Choosing N-representability conditions beyond P, Q and G: 6 electrons in 8 orbitals of the cation [CH+]=C=O

The cation C₂HO⁺ (SMILES [CH+]=C=O, with its heavy atoms numbered from the left). It lies along z. Bond lengths in Å: C1–C2 1.30; C2–O 1.13. We keep 6 electrons in 8 localized RHF/6-31G* orbitals, and freeze the other 14. Filled in the mean field: 1 = σ(C1–C2), 2 = πy(C2–O), 3 = πx(C1–C2). Empty: 4 = πy*(C2–O), 5 = πx*(C1–C2–O), 6 = σ*(C1–C2), 7 = outer hybrid(C1), 8 = outer σ(C1–C2). Outer orbitals lie beyond the valence shells.

H = Σ h_pq E_pq + ½ Σ (pq|rs)(E_pq E_rs − δ_qr E_ps), where E_pq = a_p†a_q + b_p†b_q, and a and b annihilate up and down electrons. Our bounds are for this finite model, defined by these rounded integrals, with h_pq = h_qp, (pq|rs) = (qp|rs) = (rs|pq) and all others zero. Repulsion integrals under 12 were replaced by their mean field. All energies are in millihartree.
h11 = −3909, h22 = −2858, h33 = −2911, h44 = −2603, h55 = −2662, h66 = −2490, h77 = −1700, h88 = −1819, h16 = 61, h18 = 330, h24 = −287, h35 = 105, h37 = 445, h57 = 47, h68 = −41
(11|11) = 767, (11|22) = 385, (11|33) = 548, (11|44) = 455, (11|55) = 506, (11|66) = 723, (11|77) = 471, (11|88) = 530, (22|22) = 582, (22|33) = 308, (22|44) = 565, (22|55) = 445, (22|66) = 396, (22|77) = 252, (22|88) = 326, (33|33) = 519, (33|44) = 345, (33|55) = 436, (33|66) = 549, (33|77) = 454, (33|88) = 439, (44|44) = 589, (44|55) = 478, (44|66) = 464, (44|77) = 278, (44|88) = 361, (55|55) = 513, (55|66) = 524, (55|77) = 357, (55|88) = 400, (66|66) = 738, (66|77) = 473, (66|88) = 507, (77|77) = 432, (77|88) = 388, (88|88) = 433
(12|12) = 20, (13|13) = 78, (14|14) = 36, (15|15) = 29, (16|16) = 147, (17|17) = 36, (18|18) = 76, (24|24) = 172, (26|26) = 12, (35|35) = 106, (36|36) = 37, (37|37) = 81, (38|38) = 37, (45|45) = 18, (46|46) = 28, (56|56) = 42, (57|57) = 26, (67|67) = 29, (68|68) = 25, (78|78) = 26
(11|18) = −146, (11|24) = 121, (11|37) = −151, (11|57) = −32, (22|16) = −67, (22|18) = −25, (22|24) = −71, (22|35) = −85, (22|37) = −39, (22|68) = −13, (33|16) = 46, (33|18) = −50, (33|24) = 71, (33|35) = 54, (33|37) = −107, (33|57) = −39, (44|16) = −92, (44|18) = −41, (44|24) = −18, (44|35) = −95, (44|37) = −52, (55|16) = −53, (55|18) = −46, (55|24) = 42, (55|35) = −57, (55|37) = −79, (66|18) = −130, (66|24) = 117, (66|37) = −154, (66|57) = −37, (77|16) = 68, (77|18) = −48, (77|24) = 53, (77|35) = 70, (77|37) = −83, (77|57) = −37, (88|18) = −61, (88|24) = 70, (88|37) = −72, (88|57) = −20
(12|14) = 25, (12|46) = −21, (13|15) = −12, (13|17) = −44, (13|36) = 19, (13|38) = 32, (13|56) = 49, (13|67) = −27, (13|78) = 30, (14|26) = −17, (14|46) = −29, (15|36) = 25, (15|56) = −18, (15|67) = −15, (16|24) = −35, (16|35) = 94, (16|37) = −35, (16|57) = −42, (16|68) = −33, (17|36) = −18, (17|56) = −27, (17|67) = 24, (18|24) = −20, (18|37) = 45, (24|35) = −12, (24|37) = −21, (26|46) = 16, (35|37) = −22, (35|57) = −30, (36|67) = −29, (37|57) = 34, (38|56) = 18, (38|78) = 22, (56|67) = −12, (56|78) = 17

How cheaply can we bound the energy E of the lowest singlet to within 1.5? The variational 2-RDM (two-electron reduced density matrix) lower bound, or bootstrap, is a semidefinite program. Its unknowns are the one- and two-body moments (expectation values), and it minimizes ⟨H⟩ under conditions that the true state meets. The moments that it finds, the minimizer, need not be those of any state. They can be taken real, and averaged over spin rotations and the changes of orbitals' signs that leave H unchanged. We start with the sum rules ⟨N⟩ = 6, ⟨E_pq N⟩ = 6⟨E_pq⟩ and ⟨S²⟩ = 0, and with ⟨O†O⟩ ≥ 0 for every O that removes two electrons (the P condition), adds two (Q) or moves one (G). At each step we try further conditions, going on to larger ones, up to a limit, if none gains much. We shortlist them by their results, and from that list keep the cheapest that meets the target, or else the cheapest that gains at least three quarters as much as the best.

For orbital 1, say, α1 = a1†a1, β1 = b1†b1, α1′ = 1 − α1, n1 = E11, m1 = 2 − n1, S1 is its spin, and s1 and d1 project on single and double occupation. A configuration lists the number of electrons in each orbital. The upper bound comes from a truncated configuration-interaction (CI) trial state, here multireference CISD (up to two electrons moved from 22200000 or 20220000), at −12796.09. Its main configurations, with their weights rounded down, are 22200000 94.3%, 20220000 3.0%, 22002000 0.97%, 12101100 0.52%, 02200200 0.19%, 22101000 0.16%. We build several such states with the help of full CI, which is affordable here, and pick one with a small error. Full CI also guides the search, by showing how much is left to gain. Numbers are computed in floating point unless they are called proved. Proved bounds are rounded outwards. Unproved energies and gains can be off by 1 in their last digit, as we round them so that they add up. Working uses the printed numbers, an expectation value given without working uses the unrounded moments, and a 0 may be a small number rounded.

Step 1. P, Q and G give −12804.70, which leaves a gap of 8.61. We show a few of the moments, rounded, in units of 10⁻⁴. We mostly pick ones that differ a lot from the trial state's, or that a test below depends on.
moment | meaning | trial state | minimizer
d8 | outer σ(C1–C2) doubly occupied | 7 | 15
m2m3 | holes in πy(C2–O) times holes in πx(C1–C2) | 27 | 656
m2n5 | holes in πy(C2–O) times electrons in πx*(C1–C2–O) | 19 | 622
S6·S8 | spin correlation of σ*(C1–C2) and outer σ(C1–C2) | 0 | 4
E42² | a pair from πy(C2–O) to πy*(C2–O) | −3500 | −3572
E53² | a pair from πx(C1–C2) to πx*(C1–C2–O) | −1979 | −2211
E61E53 | electrons from σ(C1–C2) to σ*(C1–C2) and from πx(C1–C2) to πx*(C1–C2–O) | −1330 | −1495
Against the trial state, the minimizer changes the terms of H that move no electrons by +11.4. Among the others, it saves most on moving two electrons from σ(C1–C2) and πx(C1–C2) to πx*(C1–C2–O) and σ*(C1–C2) (−3.7), then a pair from πx(C1–C2) to πx*(C1–C2–O) (−2.5), then two electrons from σ(C1–C2) and πy(C2–O) to πy*(C2–O) and σ*(C1–C2) (−2.2).
With K = n4 + n5 + n6 + n7 + n8 electrons excited, ⟨K(K − 1)⟩/⟨K⟩ would be 1 for double excitations alone. It is 1.03 in the trial state and 2.33 in the minimizer, whose excitations come in larger bunches.

Erdahl's T1 condition is ⟨O†O + OO†⟩ ≥ 0 for any sum O of products of three annihilators. The three-body terms cancel. T2 is like T1, but for products of a creator followed by two annihilators. The negative eigenvalues of the whole T1 matrix, over spin orbitals, add up to −1274 in those units, with most weight on products of the orbitals 225 (19%), 344 (13%), 245 (7%) and 136 (6%). Those of T2 add up to −9268, led by 4†25 (10%), 2†34 (8%), 4†24 (4%) and 2†24 (3%).

To find the numbered tests, we scan thousands of simple inequalities at the minimizer, and pick a few that it breaks, favouring short ones with a large estimated gain. For contrast, we sometimes add one that it meets.

(1) This tests the amplitude for moving a pair from πy(C2–O) to πy*(C2–O) with the T1 operators u = a2b2a5 and v = a4b4a5, writing (u,v) for ⟨u†v + vu†⟩.
(u,u) = ⟨α2β2α5 + α2′β2′α5′⟩ = ⟨α5 + α2′β2′ − α2′α5 − β2′α5⟩ = 183 + 338 − 157 − 155 = 209
(v,v) = ⟨α4β4α5 + α4′β4′α5′⟩ = ⟨1 − α4 − β4 − α5 + α4β4 + α4α5 + β4α5⟩ = 10000 − 350 − 350 − 183 + 342 + 145 + 142 = 9746
(u,v) = ⟨a4†b4†b2a2⟩ = −1786
For O = 5u + v, (O,O) = 25(209) + 9746 + 10(−1786) = −2889, which is impossible. The trial state gives 3222.

(2) W = 2 S1·S8 − S6·S8 vanishes unless outer σ(C1–C2) has an unpaired electron. If only orbital 1 has one too, W ≥ −3/2, and if only 6 has, W ≥ −¼. If both have, W is ¼ in the quartet and −¼ ± ½√7 in the doublets. So, rounding down, W ≥ −(13/8) s8.
⟨(13/8) s8 + 2 S1·S8 − S6·S8⟩ = (13/8)(4) + 2(−8) − 4 = −13.5, which is impossible. The trial state gives 1.6.

T2′ extends T2 by letting each of its two squares add its own single annihilators, on any of the same orbitals, to O. Braces limit O to some orbitals. Three sets in braces give the orbitals for each of O's three factors. Doublet or quartet limits O to that spin. We can ask that a few orbitals have a positive reduced density matrix, with only the electron numbers and spins that the other orbitals can complete. Its higher moments are new unknowns, shared with any other condition on those orbitals.
A condition's cost is its number of Lagrange multipliers: one for an equation or inequality, and r(r + 1)/2 for each spin block with r rows, which makes 6304 for P, Q and G. Its least eigenvalue is that of its matrix at the current minimizer, in the moments' units, with a row for each distinct product of operators. Its gain is the rise in the bound when we add it and solve again. A density matrix has a row for each allowed state. Higher moments are chosen to make the least eigenvalue as large as possible, even where kept conditions share them.
To search for good orbitals for a type of condition, we estimate the gains of many choices, solve with up to three of the most promising, and list the best. Other candidates may just take the orbitals of a numbered test. In all we solve with 12 conditions, and list 8.
condition | cost | least eigenvalue | gain
T1 on {2,4,5} | 37 | −113 | 0.42
density matrix of {1,6,8} | 105 | −0.37 | 0.20
T1 on {2,4}{2,4}{1,5,6,8} | 146 | −113 | 0.68
doublet T1 on {2,4}{2,4}{1,4,5,6,8} | 171 | −113 | 0.62
quartet T2 on {1,2,4,6} | 300 | −21 | 0.99
(2) for every choice of orbitals | 336 | – | 0.19
T2 on {1,2,4}†{1,6}{1,4,6} | 345 | −27 | 0.95
T2′ on {1,3,4,6}†{4}{2,4,6} | 501 | −28 | 0.64
We keep quartet T2 on {1,2,4,6}, and the gap falls to 7.62.

Step 2.
moment | meaning | trial state | minimizer
d8 | outer σ(C1–C2) doubly occupied | 7 | 15
m2m3 | holes in πy(C2–O) times holes in πx(C1–C2) | 27 | 723
m3n4 | holes in πx(C1–C2) times electrons in πy*(C2–O) | 27 | 666
E53² | a pair from πx(C1–C2) to πx*(C1–C2–O) | −1979 | −2236
E51E63 | electrons from σ(C1–C2) to πx*(C1–C2–O) and from πx(C1–C2) to σ*(C1–C2) | 146 | −143
⟨K(K − 1)⟩/⟨K⟩ is 2.33, against 1.03 in the trial state.

The negative eigenvalues of T1 add up to −1327, led by 225 (19%), 344 (16%), 136 (6%) and 245 (6%). Those of T2 add up to −9171, led by 2†34 (10%), 4†25 (10%), 4†24 (3%) and 2†24 (3%).

(3) X = α1′ + β8 − α8 takes integer values, so X(X − 1) ≥ 0.
⟨½X(X − 1)⟩ = ⟨α8 − α1′α8 + α1′β8 − α8β8⟩ = 17 − 17 + 11 − 15 = −4, which is impossible. The trial state gives 0.1.

(4) The spin of outer σ(C1–C2) can't pair fully with σ(C1–C2) and πx(C1–C2) at once. They have spin j ≤ 1, and its product with a spin ½ is at least −(j + 1)/2. So S8·(S1 + S3) ≥ −s8.
⟨s8 + S1·S8 + S3·S8⟩ = 4 + (−9) + 0 = −5, which is impossible. The trial state gives 3.3.

We solve with 14 conditions, and list 9.
condition | cost | least eigenvalue | gain
density matrix of {1,8} | 15 | −0.97 | 0.12
density matrix of {1,3,8} | 105 | −0.25 | 0.38
(4) for every choice of orbitals | 168 | – | 0.07
T2 on {1,2,4}†{1,6}{1,4,6} | 345 | −12 | 0.30
T2 on {2,3,4}†{2,4}{2,3,4,5} | 786 | −222 | 0.80
T1 on {1,4,6,7,8} | 875 | −15 | 0.61
density matrix of {1,2,4,6} | 902 | −0.59 | 1.15
T2′ on {2,3,4}†{2,4}{2,3,4,5} | 1110 | −299 | 0.83
quartet T2 on {1,2,4,5,6} | 1275 | −106 | 1.15
We keep the density matrix of {1,2,4,6}, and the gap falls to 6.47.

Step 3.
moment | meaning | trial state | minimizer
d4 | πy*(C2–O) doubly occupied | 319 | 330
m2m3 | holes in πy(C2–O) times holes in πx(C1–C2) | 27 | 711
m2n5 | holes in πy(C2–O) times electrons in πx*(C1–C2–O) | 19 | 639
S4·S5 | spin correlation of πy*(C2–O) and πx*(C1–C2–O) | 0 | 18
E53² | a pair from πx(C1–C2) to πx*(C1–C2–O) | −1979 | −2228
⟨K(K − 1)⟩/⟨K⟩ is 2.27, against 1.03 in the trial state.

The negative eigenvalues of T1 add up to −1332, led by 225 (20%), 344 (15%), 346 (8%) and 125 (8%). Those of T2 add up to −8997, led by 2†34 (11%), 4†25 (10%), 4†24 (3%) and 3†22 (3%).

(5) The spin of πx*(C1–C2–O) can couple to πy*(C2–O) only while that holds one electron, and S4·S5 is −¾ in a singlet and ¼ in a triplet. So S4·S5 ≤ ¼ s4.
⟨¼ s4 − S4·S5⟩ = ¼(29) − 18 = −10.75, which is impossible. The trial state gives 4.7. Mixing in 10.75/15.45 ≈ 70% of the trial state would repair it, so alone it can close at most that much of the gap.

We solve with 11 conditions, and list 7.
condition | cost | least eigenvalue | gain
(5) alone | 1 | – | 0.03
doublet T1 on {5}{2,4}{2,4} | 10 | −125 | 0.38
(5) for every choice of orbitals | 56 | – | 0.09
quartet T2 on {1,3,5,6} | 300 | −16 | 0.38
density matrix of {2,3,4,5} | 902 | −6.1 | 1.31
T2 on {2,3,4}†{2,3,4}{2,3,4,5} | 1206 | −222 | 0.73
T1 on {1,2,3,4}{1,2,3,4}{2,3,4,5,6} | 1514 | −138 | 0.81
We keep the density matrix of {2,3,4,5}, and the gap falls to 5.16.

Step 4. The unit is now 10⁻⁵.
moment | meaning | trial state | minimizer
d8 | outer σ(C1–C2) doubly occupied | 70 | 154
m2m3 | holes in πy(C2–O) times holes in πx(C1–C2) | 265 | 1001
S2·S5 | spin correlation of πy(C2–O) and πx*(C1–C2–O) | 2 | −158
S7·S8 | spin correlation of outer hybrid(C1) and outer σ(C1–C2) | −3 | 6
E51E63 | electrons from σ(C1–C2) to πx*(C1–C2–O) and from πx(C1–C2) to σ*(C1–C2) | 1460 | 281
Against the trial state, the minimizer changes the terms of H that move no electrons by +8.0. Among the others, it saves most on moving two electrons from σ(C1–C2) and πx(C1–C2) to πx*(C1–C2–O) and σ*(C1–C2) (−2.4), then a pair from σ(C1–C2) to outer σ(C1–C2) (−1.7), then two electrons from σ(C1–C2) and πy(C2–O) to πy*(C2–O) and σ*(C1–C2) (−1.4).
⟨K(K − 1)⟩/⟨K⟩ is 1.34, against 1.03 in the trial state.

The negative eigenvalues of T1 add up to −2780, led by 116 (11%), 136 (11%), 135 (6%) and 335 (6%). Those of T2 add up to −25919, led by 5†16 (2%), 6†16 (2%), 7†16 (2%) and 3†16 (2%).

(6) The spin of outer σ(C1–C2) can't pair fully with σ(C1–C2) and outer hybrid(C1) at once. They have spin j ≤ 1. So S8·(S1 + S7) ≥ −s8.
⟨s8 + S1·S8 + S7·S8⟩ = 26 + (−76) + 6 = −44, which is impossible. The trial state gives 26.6. So alone it can close at most 44/70.6 ≈ 62% of the gap.

(7) Let T = S3 + S7 + S8, the spin of πx(C1–C2), outer hybrid(C1) and outer σ(C1–C2), and X = s3 − s7 − s8. If just 3 is singly occupied, X = 1 and a spin is left over, so T² ≥ ¾. Otherwise X ≤ 0. So T² ≥ ¾X.
⟨T² − ¾X⟩ = ⟨(3/2) s7 + (3/2) s8 + 2 S3·S7 + 2 S3·S8 + 2 S7·S8⟩ = (3/2)(186) + (3/2)(26) + 2(−125) + 2(−11) + 2(6) = 58, so it holds. The trial state gives 259.

(8) W = 3 S1·S8 + S5·S8 vanishes unless outer σ(C1–C2) has an unpaired electron. If only orbital 1 has one too, W ≥ −9/4, and if only 5 has, W ≥ −¾. If both have, W is 1 in the quartet and −1 ± ½√7 in the doublets. So, rounding down, W ≥ −(19/8) s8.
⟨(19/8) s8 + 3 S1·S8 + S5·S8⟩ = (19/8)(26) + 3(−76) + (−11) ≈ −177, which is impossible. The trial state gives 16.5.

We solve with 21 conditions, and list 12. From a long list like this one we also drop some at random, but never the best of all.
condition | cost | least eigenvalue | gain
(6) alone | 1 | – | 0.05
(7) for every choice of orbitals | 168 | – | 0.00
(6) for every choice of orbitals | 168 | – | 0.11
(8) for every choice of orbitals | 336 | – | 0.15
density matrices of {1,3,8}, {1,5,8}, {1,6,8} and {1,7,8} | 420 | −4.9 | 0.54
T1 on {1,2,3,6,8} | 875 | −111 | 0.26
quartet T2 on {1,3,6,7,8} | 1275 | −70 | 0.60
doublet T1 on {3,5,6}{1,3,6,8}{1,3,6,7,8} | 1485 | −138 | 0.45
T1 on {1,2,3,4}{1,2,3,4}{2,3,4,5,6} | 1514 | −57 | 0.06
T1 on {1,2,3,6,7,8} | 2695 | −124 | 0.36
quartet T2 on {1,3,6,7,8}†{1,5,6,7,8}{3,5,6,7,8} | 2850 | −92 | 1.05
quartet T2 on {1,3,5,6,7,8} | 4095 | −135 | 1.54
The last addition has cut the gain of T1 on {1,2,3,4}{1,2,3,4}{2,3,4,5,6} from 0.81 to 0.06. We keep quartet T2 on {1,3,5,6,7,8}, and the gap falls to 3.62.

Step 5.
moment | meaning | trial state | minimizer
m1m2 | holes in σ(C1–C2) times holes in πy(C2–O) | 186 | 784
m1n6 | holes in σ(C1–C2) times electrons in σ*(C1–C2) | 1488 | 1837
n5n6 | electrons in πx*(C1–C2–O) times electrons in σ*(C1–C2) | 546 | 830
S3·S4 | spin correlation of πx(C1–C2) and πy*(C2–O) | 1 | −106
E41E62 | electrons from σ(C1–C2) to πy*(C2–O) and from πy(C2–O) to σ*(C1–C2) | 1913 | 5263
⟨K(K − 1)⟩/⟨K⟩ is 1.27, against 1.03 in the trial state.

The negative eigenvalues of T1 add up to −1899, led by 228 (11%), 128 (10%), 126 (10%) and 116 (7%). Those of T2 add up to −14860, led by 4†28 (5%), 4†24 (2%), 5†26 (2%) and 6†28 (2%).

(9) This tests the amplitude for moving a pair from πx*(C1–C2–O) to σ*(C1–C2) with the T2 operators u = b5†a1a6, v = b5†a2a4, w = b6†a1a5 and x = b4†a2a5.
(u,u) = ⟨α1β5′α6 + α1′β5α6′⟩ = ⟨α6 + α1′β5 − α1′α6 − β5α6⟩ = 61
(v,v) = ⟨α2α4β5′ + α2′α4′β5⟩ = ⟨α4 − α2′α4 + α2′β5 − α4β5⟩ = 125
(w,w) = ⟨α1α5β6′ + α1′α5′β6⟩ = ⟨α5 − α1′α5 + α1′β6 − α5β6⟩ = 1518
(x,x) = ⟨α2β4′α5 + α2′β4α5′⟩ = ⟨α5 + α2′β4 − α2′α5 − β4α5⟩ = 4672
(u,v) = ⟨a1†a6†a4a2⟩ = 64
(u,w) = ⟨−a6†b6†b5a5⟩ = −252
(u,x) = 0
(v,w) = 0
(v,x) = ⟨−a5†b5†b4a4⟩ = 270
(w,x) = ⟨−a2†b6†b4a1⟩ = −552
For O = 17u − 9v + 3w + x, (O,O) = 289(61) + 81(125) + 9(1518) + 4672 − 306(64) + 102(−252) + 34(0) − 54(0) − 18(270) + 6(−552) = −7372, which is impossible. The trial state gives 6700. So alone it can close at most 7372/14072 ≈ 52% of the gap.

(10) An orbital that is empty or doubly occupied acts as a spin ½ (Anderson's pseudospin), which adding a pair flips. W = ¼[(n6 − 1)(n8 − 1) + (E68² + E86²)] is a product of the pseudospins of σ*(C1–C2) and outer σ(C1–C2). It is ¼ or −¾ if neither is singly occupied, and otherwise 0. So W ≤ ¼(1 − s6).
⟨¼(1 − s6) − W⟩ = ⟨¼ n8 + ½ d6 − ¼ n6n8 − ½ E86²⟩ = ¼(301) + ½(264) − ¼(128) − ½(298) = 26.25, so it holds. The trial state gives 58.

We solve with 17 conditions, and list 12.
condition | cost | least eigenvalue | gain
(10) alone | 1 | – | 0.00
(9) alone | 1 | – | 0.04
T2 on {4,5,6}†{1,2}{4,5,6} | 837 | −45 | 0.10
T1 on {1,2,3,6,8} | 875 | −59 | 0.19
quartet T2 on {1,2,4,5,6} | 1275 | −26 | 0.08
T1 on {1,2,3,4}{1,2,3,4}{2,3,4,5,7,8} | 2599 | −92 | 0.10
quartet T2 on {1,3,6,7,8}†{1,5,6,7,8}{3,5,6,7,8} | 2850 | 0.09 | 0.00
T1 on {1,3,4,5,6,7,8} | 6958 | −74 | 0.72
quartet T2 on {1,4,5,6,7,8}†{1,3,4,5,6,8}{2,3,4,5,6,8} | 8001 | −66 | 0.39
T2′ on {1,3,5,6,7} | 10455 | −77 | 0.48
all of T1 | 15792 | −145 | 0.92
T2′ on {1,3,5,6,8}†{1,2,4,6}{1,2,3,4,5,6,8} | 27100 | −116 | 0.34
We keep T1 on {1,3,4,5,6,7,8}, and the gap falls to 2.90.

Step 6. The unit is now 10⁻⁴.
moment | meaning | trial state | minimizer
m1m2 | holes in σ(C1–C2) times holes in πy(C2–O) | 19 | 68
m1n4 | holes in σ(C1–C2) times electrons in πy*(C2–O) | 26 | 80
m3n4 | holes in πx(C1–C2) times electrons in πy*(C2–O) | 27 | 82
E53² | a pair from πx(C1–C2) to πx*(C1–C2–O) | −1979 | −2099
E41E62 | electrons from σ(C1–C2) to πy*(C2–O) and from πy(C2–O) to σ*(C1–C2) | 191 | 429
⟨K(K − 1)⟩/⟨K⟩ is 1.25, against 1.03 in the trial state.

The negative eigenvalues of T1 add up to −97, led by 228 (12%), 124 (9%), 128 (9%) and 126 (8%). Those of T2 add up to −1085, led by 4†28 (5%), 4†24 (3%), 6†18 (2%) and 2†24 (2%).

condition | cost | least eigenvalue | gain
all of T1 | 15792 | −9.8 | 0.20
quartet T2 | 25200 | −9.6 | 0.68
T2 on {1,3,4,5,6,7}†{2,3,4,5,6}{1,2,3,4,5,6} | 26250 | −8.6 | 0.26
T2′ on {1,3,5,6,7,8} | 30201 | −8.0 | 0.81
We keep quartet T2, and the gap falls to 2.22.

Step 7.
moment | meaning | trial state | minimizer
m3 | holes in πx(C1–C2) | 336 | 381
n5 | electrons in πx*(C1–C2–O) | 280 | 318
m1n4 | holes in σ(C1–C2) times electrons in πy*(C2–O) | 26 | 61
E53² | a pair from πx(C1–C2) to πx*(C1–C2–O) | −1979 | −2110
E61E53 | electrons from σ(C1–C2) to σ*(C1–C2) and from πx(C1–C2) to πx*(C1–C2–O) | −1330 | −1382
Against the trial state, the minimizer changes the terms of H that move no electrons by +5.01. Among the others, it saves most on moving a pair from πx(C1–C2) to πx*(C1–C2–O) (−1.39), then two electrons from σ(C1–C2) and πx(C1–C2) to πx*(C1–C2–O) and σ*(C1–C2) (−0.97), then two electrons from σ(C1–C2) and πy(C2–O) to πy*(C2–O) and σ*(C1–C2) (−0.70).

The negative eigenvalues of T1 add up to −16, led by 234 (14%), 224 (13%), 235 (10%) and 116 (9%). Those of T2 add up to −203, led by 4†24 (5%), 1†23 (3%), 5†35 (3%) and 3†15 (3%).

condition | cost | least eigenvalue | gain
T2 on {1,2,3,5,6}†{1,3,5,6}{1,2,3,4,5} | 14575 | −2.0 | 0.01
all of T1 | 15792 | −2.9 | 0.06
T2′ on {1,2,3,4,5,6,7,8}†{1,2,3,5}{1,2,3,4,5,6,7} | 67056 | −7.6 | 0.80
We keep T2′ on {1,2,3,4,5,6,7,8}†{1,2,3,5}{1,2,3,4,5,6,7}, and the gap falls to 1.42.

These seven additions cost 105413, and meet the target. Leaving out each addition in turn would lose 0.00, 0.03, 0.01, 0.00, 0.06, 0.02 and 0.80. So quartet T2, the costliest that the target can spare, could now be dropped, which would save 25200 and leave a gap of 1.44. For comparison, P, Q and G would leave 4.47 with all of T1 at a cost of 15792, or 1.04 with all of T2′ at a cost of 164856.

For the conditions that we kept, the Lagrange multipliers write H as a constant plus terms with nonnegative expectation values (a sum-of-squares certificate, too long to print). Rounding them and the trial state, checking in exact arithmetic and rounding the result outwards proves −12797.52 ≤ E ≤ −12796.08.
Evaluating the certificate in the trial state shows where the remaining gap is, rounded so as to add up: 0.02 in P, 0.04 in Q, 0.37 in G, 0.02 in the density matrix of {1,2,4,6}, 0.01 in the density matrix of {2,3,4,5}, 0.04 in T1 on {1,3,4,5,6,7,8}, 0.06 in quartet T2 and 0.86 in T2′ on {1,2,3,4,5,6,7,8}†{1,2,3,5}{1,2,3,4,5,6,7}. The other conditions have under 0.01 each. Full CI gives −12797.01, so 0.92 of the gap is the trial state's own error.